Two-dimensional He⁺ at the tip of a wedge, odd in x: a lower bound from the local energy, built term by term

An electron moves in the xz plane at distance r from a nucleus of charge 2 fixed at the origin. A hard wall confines it to z ≥ 0.5r. E is the lowest level that is odd in x. In atomic units
  H = −∇²/2 + V, with V = −2/r.
A large variational calculation gives E ≈ −0.163265 (computed), and the continuum for this symmetry starts at 0. The task is to prove a lower bound without a basis set.

The configurations are |z| ≤ r with z ≥ 0.5r. The lowest state is unique and has no nodes beyond those that its symmetry forces, so it is χ times a function of r and z, where χ = x. As ∇²χ = 0, ∇²(χf) = χΔf, where Δf = ∇²f + 2∇χ·∇f/χ. Then
  |∇r|² = 1, |∇z|² = 1, ∇r·∇z = z/r, Δr = 3/r, Δz = 0.

The local energy of φ = χ exp(−S) is
  W = Hφ/φ = V + ΔS/2 − |∇S|²/2.
For any state ψ of this form, integration by parts gives ⟨ψ|H − W|ψ⟩ = ∫|∇ψ − ψ∇φ/φ|²/2 ≥ 0, so E ≥ inf W (Barta's inequality). Here S must be finite inside the region. It may have cusps, but no kink across a line, which would add a delta function to W. W is concave in the coefficients of S, so optimizing them is a convex problem with one constraint for each configuration, and only a few constraints are active. Adding a multiple of f to S changes W at the rate Δf/2 − ∇S·∇f. It can raise the best bound by at most its coefficient times the sum of these rates, weighted by the active constraints' Lagrange multipliers. Limits are for ε → 0⁺. Where W diverges, the constraint is that its leading coefficient is not negative, and the rates are those of that coefficient. The rates use the printed coefficients. Multipliers and optimized values are only computed. The multipliers add up to 1, apart from those where W diverges, and negligible ones are left out. “Proved” means that W ≥ the bound, with its denominators cleared, was verified rigorously for all configurations by Bernstein subdivision. Proved bounds are rounded down, and the gaps and their percentages come from the bounds and E as printed.

Start with S = αr + β ln(r) + γ ln(z − 0.5r), for which
  W = β/r² + (3α − 4)/(2r) − 3γ/(4r(z − 0.5r)) − (4γ² + 5γ)/(8(z − 0.5r)²) + γz/(2r(z − 0.5r)²) − (β/r + α − 0.5γ/(z − 0.5r))²/2 − γz(β/r + α − 0.5γ/(z − 0.5r))/(r(z − 0.5r)).
With γ = −1, β = −0.6 and α = 0.63, E ≥ −0.204 is proved, which leaves a gap of 0.041 to the computed E.
At the optimum, the active constraints are:
  (1) r = 3.6, z = 3.6 (along +z): multiplier 0.52
  (2) r = 8.3, z = 8.3 (along +z): multiplier 0.48
  (3) r = 10, z = 5 + ε (at the wall, at 60° to +z): ε²W → −3γ²/8 − 3γ/8, multiplier 0.39
  (4) r = ε, z = ε (at the origin, along +z): ε²W → −β²/2 − βγ − γ²/2 + β − 2γ, multiplier 0.0015
Constraint (1) lies on z = r, where
  W = (β − 2γ)/r² + (3α − 4)/(2r) − (β/r + γ/r + α)²/2.

Each new term comes from a scan of simple ones, with constants sized from the variational wave function. Every candidate in turn is added, with all the coefficients roughly optimized, and one is picked by how much of the gap it closes, with a penalty for a long Δf. The other candidates shown are sampled afterwards, favouring those that gain, but leaving out any that beat it or nearly tie. Pairs of the candidates shown are tried too, though some may be skipped. A pair is kept only if it looks clearly better than those tried that include the term picked and have no tiny coefficient. The search also tries dropping a term that it added earlier, or changing any constant in it. These tries are reported only when they are adopted.

Round 1. About 45 candidates are tried for a term δf, including these:
  f = ln(r + z), Δf = 1/(r(r + z)).
  f = z/(5 + r)², Δf = 6z/(5 + r)⁴ − 10z/(r(5 + r)³).
  f = z⁴/r⁴, Δf = 12z²/r⁴ − 24z⁴/r⁶.
  f = r/(r + z), Δf = (2r + z)/(r(r + z)²).
  f = r²/(20 + r), Δf = 8/(20 + r) − 7r/(20 + r)² + 2r²/(20 + r)³.
With all the coefficients optimized again:
  f | rates at (1), (2), (3), (4) | weighted sum | best δ | bound
  ln(r + z) | −0.032, −0.049, 0, 1.9 | −0.037 | −1.3 | −0.1641
  z/(5 + r)² | −0.0063, −0.00072, 0, 0 | −0.0036 | −14 | −0.1702
  z⁴/r⁴ | −0.46, −0.087, 0, −6 | −0.29 | −0.18 | −0.1765
  r/(r + z) | 0.029, 0.0054, 0, 0.38 | 0.018 | 2.8 | −0.1650
  r²/(20 + r) | 0.0956, −0.111, 0, 0 | −0.0036 | no gain (meaning under about 1% of what is left to gain)
Keep ln(r + z), so that S = αr + β ln(r) + γ ln(z − 0.5r) + δ ln(r + z).
With δ = −1.35, γ = −1, β = 0.36 and α = 0.5728, E ≥ −0.16412 is proved, which leaves a gap of 0.00086.
At the optimum, the active constraints are:
  (1) r = 5.8, z = 4.7 (at 36° to +z): multiplier 0.83
  (2) r = 1/ε, z = 1/ε (far away, along +z): W → −α²/2, multiplier 0.11
  (3) r = 3, z = 2.5 (at 34° to +z): multiplier 0.06
  (4) r = 10, z = 5 + ε (at the wall, at 60° to +z): ε²W → −3γ²/8 − 3γ/8, multiplier 0.12

Round 2. About 45 candidates are tried for a term ηf, including these:
  f = ln(50 + r²), Δf = 8/(50 + r²) − 4r²/(50 + r²)².
  f = ln(5 + r² − z²), Δf = 6/(5 + r² − z²) − 4r²/(5 + r² − z²)² + 4z²/(5 + r² − z²)².
  f = z³/r³, Δf = 6z/r³ − 15z³/r⁵.
  f = z²/r, Δf = 2/r − 5z²/r³.
  f = z²/(200 + r²), Δf = 2/(200 + r²) − 16z²/(200 + r²)² + 8r²z²/(200 + r²)³.
  f = z³/r², Δf = 6z/r² − 12z³/r⁴.
With all the coefficients optimized again:
  f | rates at (1), (2), (3), (4) | weighted sum | best η | bound
  ln(50 + r²) | 0.0064, 0, 0.072, 0 | 0.0096 | no gain
  ln(5 + r² − z²) | −0.092, 0.6, 0.071, 0 | −0.0061 | no gain
  z³/r³ | 0.033, 0, 0.060, 0 | 0.031 | 0.021 | −0.16352
  z²/r | 0.12, −0.57, 0.45, 0 | 0.064 | 0.0013 | −0.16406
  z²/(200 + r²) | 0.0043, 0, 0.014, 0 | 0.0044 | 0.026 | −0.16407
  z³/r² | 0.21, −0.57, 0.52, 0 | 0.14 | 0.0011 | −0.16403
Keep z³/r³, so that S = αr + β ln(r) + γ ln(z − 0.5r) + δ ln(r + z) + ηz³/r³.
With η = 0.02, δ = −1.4423, γ = −1, β = 0.4451 and α = 0.5719, E ≥ −0.16354 is proved, which leaves a gap of 0.00028.
The search went further, but those steps are left out, as each gained little or was not proved.

In all, S = 0.5719r + 0.4451 ln(r) − ln(z − 0.5r) − 1.4423 ln(r + z) + 0.02z³/r³
gives E ≥ −0.16354. The gap is 0.68% of the first one, and 0.17% of the binding energy.